Ground-state bootstrap of a circuit of five Josephson junctions on four islands

Superconducting islands 1, 2, 3 and 4 and the ground, 0, are joined by the junctions 1–3 (area 0.5), 2–0 (area 0.5), 2–3, 3–4 (area 0.5, flux phase π) and 4–0. A junction of the default area, 1, has capacitance C and Josephson energy 0.5, in units of e²/2C. A further capacitance C joins each of 1–2, 2–3 and 3–4. H = 4nᵀc⁻¹n + V, where c is the capacitance matrix in units of C, nⱼ = −i ∂/∂φⱼ counts Cooper pairs, with no cut-off, and
  V = −0.25 cos φ₂ − 0.5 cos φ₄ − 0.25 cos(φ₁ − φ₃) − 0.5 cos(φ₂ − φ₃) + 0.25 cos(φ₃ − φ₄).
Bound the ground energy E₀ on both sides.

Bounds, including derived ones, are rounded outwards (lower ones down, upper ones up). Gaps and growth factors come from the printed numbers, and keep two significant digits.

Here c = [1.5, −1, −0.5, 0; −1, 3.5, −2, 0; −0.5, −2, 4, −1.5; 0, 0, −1.5, 2.5], so the charging energy is (274n₁² + 328n₁n₂ + 300n₁n₃ + 180n₁n₄ + 176n₂² + 280n₂n₃ + 168n₂n₄ + 170n₃² + 204n₃n₄ + 130n₄²)/43. The ground state is invariant under (φ₁, φ₂, φ₃, φ₄) → (−φ₁, −φ₂, −φ₃, −φ₄). For an angle θ, write i[H, θ] = 2κm with [θ, m] = i, and V′ = i[m, V]. The stationarity of m sin tθ is the recursion 2κt⟨m cos tθ m⟩ = ⟨V′ sin tθ⟩ − ½κt³⟨cos tθ⟩. For instance, at t = 1:
  θ = φ₁ − φ₃: κ = 144/43, m = (31n₁ + 6n₂ − 5n₃ − 3n₄)/36, V′ = (3 sin φ₂ − 3 sin φ₄ + 18 sin(φ₁ − φ₃) + 11 sin(φ₂ − φ₃) + sin(φ₃ − φ₄))/72
    ⟨m cos θ m⟩ = (774 − 43⟨cos(φ₁ − φ₄)⟩ − 10368⟨cos(φ₁ − φ₃)⟩ + 473⟨cos(φ₁ − φ₂)⟩ − 129⟨cos(φ₁ + φ₂ − φ₃)⟩ + 129⟨cos(φ₁ − φ₃ + φ₄)⟩ − 129⟨cos(φ₁ − φ₃ − φ₄)⟩ + 129⟨cos(φ₁ − φ₂ − φ₃)⟩ − 774⟨cos(2φ₁ − 2φ₃)⟩ − 473⟨cos(φ₁ + φ₂ − 2φ₃)⟩ + 43⟨cos(φ₁ − 2φ₃ + φ₄)⟩)/41472
  θ = φ₂: κ = 176/43, m = (41n₁ + 44n₂ + 35n₃ + 21n₄)/44, V′ = (22 sin φ₂ + 21 sin φ₄ + 3 sin(φ₁ − φ₃) + 9 sin(φ₂ − φ₃) − 7 sin(φ₃ − φ₄))/88
    ⟨m cos θ m⟩ = (946 − 15488⟨cos φ₂⟩ + 387⟨cos φ₃⟩ − 946⟨cos 2φ₂⟩ − 903⟨cos(φ₂ + φ₄)⟩ + 903⟨cos(φ₂ − φ₄)⟩ − 129⟨cos(φ₁ + φ₂ − φ₃)⟩ + 129⟨cos(φ₁ − φ₂ − φ₃)⟩ − 387⟨cos(2φ₂ − φ₃)⟩ + 301⟨cos(φ₂ + φ₃ − φ₄)⟩ − 301⟨cos(φ₂ − φ₃ + φ₄)⟩)/61952

For a real periodic F, H is the local energy ε = (H exp F)/exp F plus a positive form in the operators ∂ⱼ − ∂ⱼF. Take
  F = 0.05 cos φ₂ + 0.15 cos φ₄ + 0.07 cos(φ₁ − φ₃) + 0.26 cos(φ₂ − φ₃) − 0.09 cos(φ₃ − φ₄)
  ∂₁F = −0.07 sin(φ₁ − φ₃)
  ∂₂F = −0.05 sin φ₂ − 0.26 sin(φ₂ − φ₃)
  ∂₃F = 0.07 sin(φ₁ − φ₃) + 0.26 sin(φ₂ − φ₃) + 0.09 sin(φ₃ − φ₄)
  ∂₄F = −0.15 sin φ₄ − 0.09 sin(φ₃ − φ₄)
  ε = (−46549 − 19500 cos φ₂ − 900 cos φ₃ − 20000 cos φ₄ + 504 cos(φ₁ − φ₄) − 6700 cos(φ₁ − φ₃) − 8008 cos(φ₁ − φ₂) + 2200 cos 2φ₂ + 6300 cos(φ₂ + φ₄) − 3492 cos(φ₂ − φ₄) − 43400 cos(φ₂ − φ₃) + 21100 cos(φ₃ − φ₄) + 14625 cos 2φ₄ + 840 cos(φ₁ + φ₂ − φ₃) − 1260 cos(φ₁ − φ₃ + φ₄) + 1260 cos(φ₁ − φ₃ − φ₄) − 840 cos(φ₁ − φ₂ − φ₃) + 4680 cos(2φ₂ − φ₃) − 2520 cos(φ₂ + φ₃ − φ₄) − 4500 cos(φ₂ − φ₃ + φ₄) + 7020 cos(φ₂ − φ₃ − φ₄) − 3780 cos(φ₃ − 2φ₄) + 3528 cos(2φ₁ − 2φ₃) + 8008 cos(φ₁ + φ₂ − 2φ₃) − 504 cos(φ₁ − 2φ₃ + φ₄) + 22308 cos(2φ₂ − 2φ₃) − 2808 cos(φ₂ − 2φ₃ + φ₄) + 3888 cos(2φ₃ − 2φ₄))/430000
A sum of squares proves ε ≥ −0.32, so E₀ ≥ −0.32.

At level L, an operator O combines products of up to L of V's exponentials, and of up to L − 1 with one nⱼ. Every state has ⟨O†O⟩ ≥ 0, and the ground state is stationary and has ⟨O†[H, O]⟩ ≥ 0 too. The least and greatest ⟨H⟩ that they allow bound E₀, by exactly checked semidefinite duals. The gap is from the lower bound to the best trial energy, relative to the energy gained from V, −E₀ ≈ 0.148.

L | operators | lower, from ⟨O†O⟩ alone | lower | upper | gap | seconds
1 | 15 | −0.261 | −0.169 | none | 0.14 | 0.2
2 | 99 | −0.1500 | −0.148266 | 2.511 | 3.6×10⁻⁴ | 140

Trial states give E₀ ≤ −0.048 (a product state) and E₀ ≤ −0.148213 (all |nⱼ| ≤ 6). The bootstrap's upper bound can't pass about 1.3, the ground energy with n shifted by (0.5, 0, 0, 0), whose commutators are the same. With constraints left out at level 2:

restriction | lower | distance from the best trial energy grows by
no product of two exponentials | −0.1512 | ×56
no new operator uses φ₂ − φ₃ | −0.1556 | ×140
no new operator uses φ₃ − φ₄ | −0.14918 | ×18

The constraints bound other means too. The last two columns are uncertified.

mean of | certified at level 2, with ⟨H⟩ ≤ the trial energy | an optimum of ⟨O†O⟩ ≥ 0 at level 1 | product state
cos(φ₁ − φ₃) | [0.07504, 0.07577] | 0.16 | 0 within 10⁻⁴
cos φ₂ | [0.0538, 0.0552] | 0.095 | 0.061

With a flux phase of 0 on junction 3–4 instead, level 2 and a trial state put E₀ in [−0.15215, −0.15205], lower by at least 0.00378. Second-order perturbation theory gives −0.15375, which is provably too low.